The mixture A₅B₃C₂ in a one-dimensional trap, with contact forces

Five bosons A of mass 6, three bosons B of mass 1 and two bosons C of mass 1 move in ℝ, each with p²/2m + ½mx² (ħ = ω = 1). A pair at distance r has V = 0.5δ(r) for AA, V = −0.25δ(r) for AB, V = δ(r) for AC, V = 0.5δ(r) for BB, V = −δ(r) for BC and V = 0.5δ(r) for CC. E is the ground-state energy.

Bounds, including those on the pairs' levels, are rounded outwards (lower ones down, upper ones up). The gap and percentages come from the printed numbers.

The total mass is 30 + 3 + 2 = 35. Post's identity makes H − 1/2 a sum of pair terms ½wp² + ½kr² + V, with k = mm′/35 and w = (m + m′)²/(35mm′). For gδ(r) the lowest level is η√(wk), where 2Γ(¾ − η/2)/Γ(¼ − η/2) = −γ and γ = g/(w³k)^¼.
pair | number | k | w | √(wk) | γ | η | level ≥
AA | 10 | 36/35 | 4/35 | 0.3429 | 2.526 | 1.1460 | 0.3929
AB | 15 | 6/35 | 7/30 | 0.2000 | −1.1573 | −0.5373 | −0.1075
AC | 10 | 6/35 | 7/30 | 0.2000000 | 4.6291 | 1.2819997 | 0.2563
BB | 3 | 1/35 | 4/35 | 0.05714 | 6.187 | 1.3313 | 0.0760
BC | 6 | 1/35 | 4/35 | 0.057143 | −12.374369 | −76.56087 | −4.3750
CC | 1 | 1/35 | 4/35 | 0.05714 | 6.187 | 1.3313 | 0.0760
So E ≥ 0.5 + 10 × 0.3929 − 15 × 0.1075 + 10 × 0.2563 + 3 × 0.0760 − 6 × 4.3750 + 0.0760 = −20.5665.

The internal kinetic energy of A₅, B₃ and C₂ can be reshared, since any normalized mix of pᵢ − P/N, pⱼ − P′/N′ and two species' relative momentum is conjugate to r, with P and P′ their total momenta. A share s from N bosons of total mass M gives like pairs w = 4s/M, and n unlike pairs √w = Σ√(s(N − 1)²/Mn) + √((M + M′)²/35MM′n). A gives 0.58 (was 6/7) to AA, 0.352 (was 3/35) to AB and 0.068 (was 2/35) to AC; B gives 0.331 (was 6/7) to AB, 0.014 (was 3/35) to BB and 0.655 (was 2/35) to BC; C gives 0.088 (was 6/7) to AC, 0.904 (was 3/35) to BC and 0.008 (was 2/35) to CC (0.42 s to optimize).
pair | w, rounded down | √(wk) | γ | η | level ≥
AA | 0.58 × 2/15 ≥ 0.077333 | 0.2820 | 3.386 | 1.2171 | 0.3432
AB | [√(0.352 × 8/225) + √(0.331 × 4/45) + √(121/5250)]² ≥ 0.18941 | 0.1802 | −1.3532 | −0.8083 | −0.1457
AC | [√(0.068 × 4/75) + √(0.088 × 1/20) + √(128/2625)]² ≥ 0.12066 | 0.14382 | 7.591 | 1.36015 | 0.1956
BB | 0.014 × 4/3 ≥ 0.018666 | 0.02309 | 24.08 | 1.4539 | 0.0335
BC | [√(0.655 × 2/9) + √(0.904 × 1/12) + √(5/252)]² ≥ 0.63496 | 0.1347 | −3.41946 | −5.8252 | −0.7847
CC | 0.008 × 2 ≥ 0.016000 | 0.02138 | 27.03 | 1.4588 | 0.0311
Now E ≥ 0.5 + 10 × 0.3432 − 15 × 0.1457 + 10 × 0.1956 + 3 × 0.0335 − 6 × 0.7847 + 0.0311 = −0.8741.

From above take exp(−½Σar²), with a = 0.42 for AA, 0.26 for AB, 0.0042 for AC, −0.067 for BB, 0.16 for BC and 0.023 for CC. A pair has ⟨r²⟩ = (1/2)R and ⟨δ⟩ = 1/√(πR), where R is its resistance in a network of conductances a. Modes within A have stiffness 5 × 0.42 + 3 × 0.26 + 2 × 0.0042 = 2.8884, within B have stiffness 5 × 0.26 − 3 × 0.067 + 2 × 0.16 = 1.419 and within C have stiffness 5 × 0.0042 + 3 × 0.16 + 2 × 0.023 = 0.547. Energies are rounded up.
pair | R | (1/4)a(1/m + 1/m′) | (1/4)kR | ⟨V⟩ | all such pairs
AA | 2/2.8884 ≈ 0.6924 | 0.0350 | 0.1781 | 0.3391 | 5.5220
AB | (4/5)/2.8884 + (2/3)/1.419 + 1/3.940 ≈ 1.0006 | 0.0759 | 0.0429 | −0.1410 | −0.3330
AC | (4/5)/2.8884 + (1/2)/0.547 + 1/0.81237 ≈ 2.42201 | 0.0013 | 0.1039 | 0.3626 | 4.6780
BB | 2/1.419 ≈ 1.409 | −0.0335 | 0.0101 | 0.2377 | 0.6429
BC | (2/3)/1.419 + (1/2)/0.547 + 1/1.002 ≈ 2.382 | 0.0800 | 0.0171 | −0.3655 | −1.6104
CC | 2/0.547 ≈ 3.656 | 0.0115 | 0.0262 | 0.1476 | 0.1853
With the centre of mass, E ≤ 9.5848.

So −0.8741 ≤ E ≤ 9.5848. The gap 10.4589 is 86% of the trial state's Σ|⟨V⟩| = 12.2, and resharing closed 65% of Post's. Gaussians of the unrounded widths overshoot the reshared levels by totals of 2.0192 for AA, 1.4239 for AB, 2.8335 for AC, 0.6528 for BB, 3.0176 for BC and 0.1438 for CC, leaving 0.3681 for the trial state's extra kinetic energy and rounding. Whether E is above the free 5 stays open.

Changing only AB gives:
V for AB | A's share to AB | Post | reshared | upper
0.25δ(r) | 0.076 | −16.160 | 4.592 | 13.103
−0.125δ(r) | 0.178 | −18.689 | 1.588 | 10.586
−0.5δ(r) | 0.627 | −26.858 | −7.048 | 7.256